A waveguide of width 4 with three bulges

x | 0 | 6 | 10 | 12 | 13 | 14 | 15 | 19 | 21 | 24 | 27
ceiling | 4 | 5 | 4 | 5 | 5 | 6 | 5 | 5 | 6 | 6 | 4
floor | 0 | −1 | 0 | −1 | −1 | −2 | −1 | −1 | −2 | −2 | 0

Two hard walls run straight between these heights, and level beyond them. Bound the eigenvalues λₙ of −∇² below the continuum.

Bounds are rounded outwards (lower ones down, upper ones up), and all levels with the potential V are rounded down. Gaps and percentages come from the printed numbers.

The continuum's edge is π²/16 = 0.6168503. A cross-section of width w costs at least V = π²/w², so the lowest level of −f″ + Vf is a lower bound. Trial states f(x) times the local transverse ground state instead see W = V + (π²(a² + ab + b²)/3 + (a − b)²/4)/w², where a and b are the floor's and ceiling's slopes. So every level of −f″ + Wf is an upper bound (Born–Huang).

x | w | a, b | Ww²
0 to 6 | 4 to 6 | −1/6, 1/6 | 109π²/108 + 1/36 = 9.989
6 to 10 | 6 to 4 | 1/4, −1/4 | 49π²/48 + 1/16 = 10.14
10 to 12 | 4 to 6 | −1/2, 1/2 | 13π²/12 + 1/4 = 10.94
12 to 13 | 6 | 0, 0 | π² = 9.870
13 to 14 | 6 to 8 | −1, 1 | 4π²/3 + 1 = 14.16
14 to 15 | 8 to 6 | 1, −1 | 4π²/3 + 1 = 14.16
15 to 19 | 6 | 0, 0 | π² = 9.870
19 to 21 | 6 to 8 | −1/2, 1/2 | 13π²/12 + 1/4 = 10.94
21 to 24 | 8 | 0, 0 | π² = 9.870
24 to 27 | 8 to 4 | 2/3, −2/3 | 31π²/27 + 4/9 = 11.78

At the energy edge − κ², the solution that decays on the left starts with f′/f = κ. By Sturm, a level lies lower exactly if f has a node or ends with f′/f < −κ. In unit steps, integrate with each step's least V at κ = 0.63, and with its largest W at κ = 0.58. The integration carries unrounded values.

to x | w there | least V | f′/f | largest W | f′/f
1 | 13/3 | 0.526 | 0.577 | 0.624 | 0.584
2 | 14/3 | 0.453 | 0.517 | 0.532 | 0.530
3 | 5 | 0.395 | 0.458 | 0.459 | 0.466
4 | 16/3 | 0.347 | 0.403 | 0.400 | 0.401
5 | 17/3 | 0.307 | 0.351 | 0.351 | 0.338
6 | 6 | 0.274 | 0.300 | 0.311 | 0.276
7 | 11/2 | 0.274 | 0.273 | 0.335 | 0.259
8 | 5 | 0.326 | 0.297 | 0.406 | 0.304
9 | 9/2 | 0.395 | 0.361 | 0.501 | 0.397
10 | 4 | 0.487 | 0.456 | 0.634 | 0.526
11 | 5 | 0.395 | 0.434 | 0.684 | 0.603
12 | 6 | 0.274 | 0.342 | 0.438 | 0.478
13 | 6 | 0.274 | 0.296 | 0.274 | 0.319
14 | 8 | 0.154 | 0.175 | 0.393 | 0.327
15 | 6 | 0.154 | 0.092 | 0.393 | 0.331
16 | 6 | 0.274 | 0.133 | 0.274 | 0.244
17 | 6 | 0.274 | 0.165 | 0.274 | 0.191
18 | 6 | 0.274 | 0.188 | 0.274 | 0.155
19 | 6 | 0.274 | 0.203 | 0.274 | 0.129
20 | 7 | 0.201 | 0.153 | 0.304 | 0.135
21 | 8 | 0.154 | 0.074 | 0.223 | 0.067
22 | 8 | 0.154 | 0.007 | 0.154 | −0.060
23 | 8 | 0.154 | −0.060 | 0.154 | −0.205
24 | 8 | 0.154 | −0.136 | 0.154 | −0.429
25 | 20/3 | 0.154 | −0.235 | 0.265 | −0.780
26 | 16/3 | 0.222 | −0.305 | 0.414 | −2.583
27 | 4 | 0.347 | −0.259 | 0.736 | node

The first ends above −0.63 with no node, so no level is below 0.2199. The second has a node, so λ₁ ≤ 0.2805. These and finer steps give these levels, where with V only the first is a bound:

step | levels with V | with W
1 | 0.2257, 0.3040, 0.3859, 0.4520, 0.5680 | 0.2714, 0.4009, 0.4500, 0.5587
1/4 | 0.2356, 0.3237, 0.4045, 0.4739, 0.5922 | 0.2568, 0.3719, 0.4266, 0.5208, 0.616292
1/32 | 0.2388, 0.3301, 0.4104, 0.4811, 0.5991 | 0.2530, 0.3639, 0.4204, 0.5113, 0.61243

Cutting off a lead 1.5 widths down with a Robin wall of coefficient κ leaves a tail that costs at least its threshold minus κ². So λₙ is at least the smaller of that and the cut region's n-th level, which finite elements bound by Lehmann–Goerisch. The same functions, with tails that decay at the rate κ, give upper bounds. Binding is the edge minus the upper bound.

n | κ | lower | upper | binding/edge | gap/binding
1 | 0.6068 | 0.248460 | 0.248461 | 59.7% | 0.00027%
2 | 0.5211 | 0.345184 | 0.345191 | 44.0% | 0.0026%
3 | 0.4465 | 0.417374 | 0.417377 | 32.3% | 0.0015%
4 | 0.3433 | 0.498960 | 0.498964 | 19.1% | 0.0034%
5 | 0.09354 | 0.608094 | 0.608097 | 1.42% | 0.034%

Neumann cuts at x = 0 and 27 leave level 6 at or above 0.6772, so exactly five levels lie below the edge. Of the binding energies of the first five, in steps of 1/32, V gives 103%, 106%, 103%, 115% and 203%, and W gives 99%, 93%, 98%, 90% and 50%.